The Neumann gap of a polyomino of 20 squares

· · · · · · A ·
· · B C · D E F
G H I J K L · ·
M N O P · Q · ·
· R S T · · · ·

With ∂ψ/∂n = 0 on the boundary of these 20 unit squares, the continuum −∇² has λ₁ = 0. Bound λ₂. Refine the bounds with high-order elements.

Bounds are rounded outwards (lower ones down, upper ones up). Widths come from the printed bounds.

Let m be the mean of ψ on a square. Over adjacent pairs, Σ(m − m′)² ≤ ∫|∇ψ|², and the variance within the squares is at most ∫|∇ψ|²/π². Adding the variances between and within them gives 1/λ₂ ≤ 1/a + 1/π², where a is the gap of the squares' graph Laplacian.

Dropping BI, GM, HN, IO, RS and ST leaves a tree. Join every pair of squares by its path. By Cauchy–Schwarz, 20/a is at most the largest total length of the paths through one link.

link | smaller side | sizes | each side's summed distances to it | total length
JK | ADEFKLQ | 7, 13 | 16, 28 | 7×13 + 13×16 + 7×28 = 495
JP | MNOPRST | 7, 13 | 12, 32 | 7×13 + 13×12 + 7×32 = 471
KL | ADEFLQ | 6, 14 | 10, 41 | 6×14 + 14×10 + 6×41 = 470
OP | MNORS | 5, 15 | 6, 46 | 5×15 + 15×6 + 5×46 = 395
DL | ADEF | 4, 16 | 5, 56 | 4×16 + 16×5 + 4×56 = 368
DE | AEF | 3, 17 | 2, 72 | 3×17 + 17×2 + 3×72 = 301
NO | MNR | 3, 17 | 2, 62 | 3×17 + 17×2 + 3×62 = 271
IJ | GHI | 3, 17 | 3, 45 | 3×17 + 17×3 + 3×45 = 237
HI | GH | 2, 18 | 1, 62 | 2×18 + 18×1 + 2×62 = 178
CJ | BC | 2, 18 | 1, 48 | 2×18 + 18×1 + 2×48 = 150
AE | A | 1, 19 | 0, 90 | 19 + 90 = 109
EF | F | 1, 19 | 0, 90 | 19 + 90 = 109
GH | G | 1, 19 | 0, 80 | 19 + 80 = 99
MN | M | 1, 19 | 0, 80 | 19 + 80 = 99
NR | R | 1, 19 | 0, 80 | 19 + 80 = 99
BC | B | 1, 19 | 0, 66 | 19 + 66 = 85
OS | S | 1, 19 | 0, 66 | 19 + 66 = 85
LQ | Q | 1, 19 | 0, 64 | 19 + 64 = 83
PT | T | 1, 19 | 0, 56 | 19 + 56 = 75

So a ≥ 4/99 and λ₂ ≥ 0.0402. The full Laplacian has the diagonal (1, 2, 2, 2, 3, 1, 2, 3, 4, 4, 2, 3, 2, 4, 4, 3, 1, 2, 3, 2). With 0.0707 taken off it, the pivots are 0.929, 1.93, 1.41, 1.93, 1.33, 0.180, 1.93, 2.41, 2.81, 2.55, 1.54, 0.723, 1.28, 2.19, 2.64, 1.60, −0.632, 1.32, 1.26, 0.00052. Only Q's is negative, so a > 0.0707 and λ₂ ≥ 0.0701. From above, try a bilinear ψ with these corner values:

  ·   ·   ·   ·   ·   ·  23  22   ·
  ·   ·  −7  −6  −5  17  20  23  24
−12 −11  −8  −6  −1  11  17  23  24
−12 −11 −10  −7  −2  10  12   ·   ·
−12 −11 −10  −9  −8  12  11   ·   ·
  · −11 −11 −10  −9   ·   ·   ·   ·

Summed from A to T, ∫|∇ψ|² = (28 + 16 + 94 + 252 + 144 + 6 + 6 + 34 + 52 + 156 + 870 + 166 + 6 + 6 + 34 + 166 + 12 + 4 + 12 + 12)/6 = 346, ∫ψ² = (17434 + 1648 + 772 + 9630 + 15570 + 19884 + 4764 + 3616 + 2188 + 654 + 1164 + 5704 + 4764 + 3972 + 2932 + 1600 + 4560 + 4162 + 3606 + 2922)/36 = 6197/2 and ∫ψ = −1. Without its mean, ψ gives λ₂ ≤ 0.112. On triangles of diameter h, Crouzeix–Raviart elements with Liu's correction, and conforming linear ones, give these lower and upper bounds:

h | edges | lower | upper | width/upper | time
1 | 135 | 0.082 | 0.112 | 27% | 10 ms
1/2 | 510 | 0.089 | 0.102 | 13% | 20 ms
1/4 | 1980 | 0.0923 | 0.0973 | 5.1% | 50 ms
1/8 | 7800 | 0.0937 | 0.0957 | 2.1% | 0.4 s (also bounding λ₃ to λ₆)

The finest mesh also proves λ₃ ≥ ρ = 0.456. For a normalized trial state u of energy Λ < ρ and a field σ with div σ = −Λu and σ·n = 0 on the walls, let η² = ∫|σ − ∇u|². Lehmann–Goerisch gives 1/λ₂ ≤ 1/Λ + ρη²/(Λ²(ρ − Λ)).

degree | triangles | η² | lower | upper Λ | width/upper | time
2 | 80 | 0.0039 | 0.0926 | 0.0974 | 4.9% | 20 ms
3 | 296, graded | 4.8×10⁻⁵ | 0.094665 | 0.094726 | 0.064% | 50 ms
4 | 512, graded | 1.3×10⁻⁶ | 0.0946903 | 0.09469201 | 0.0018% | 0.2 s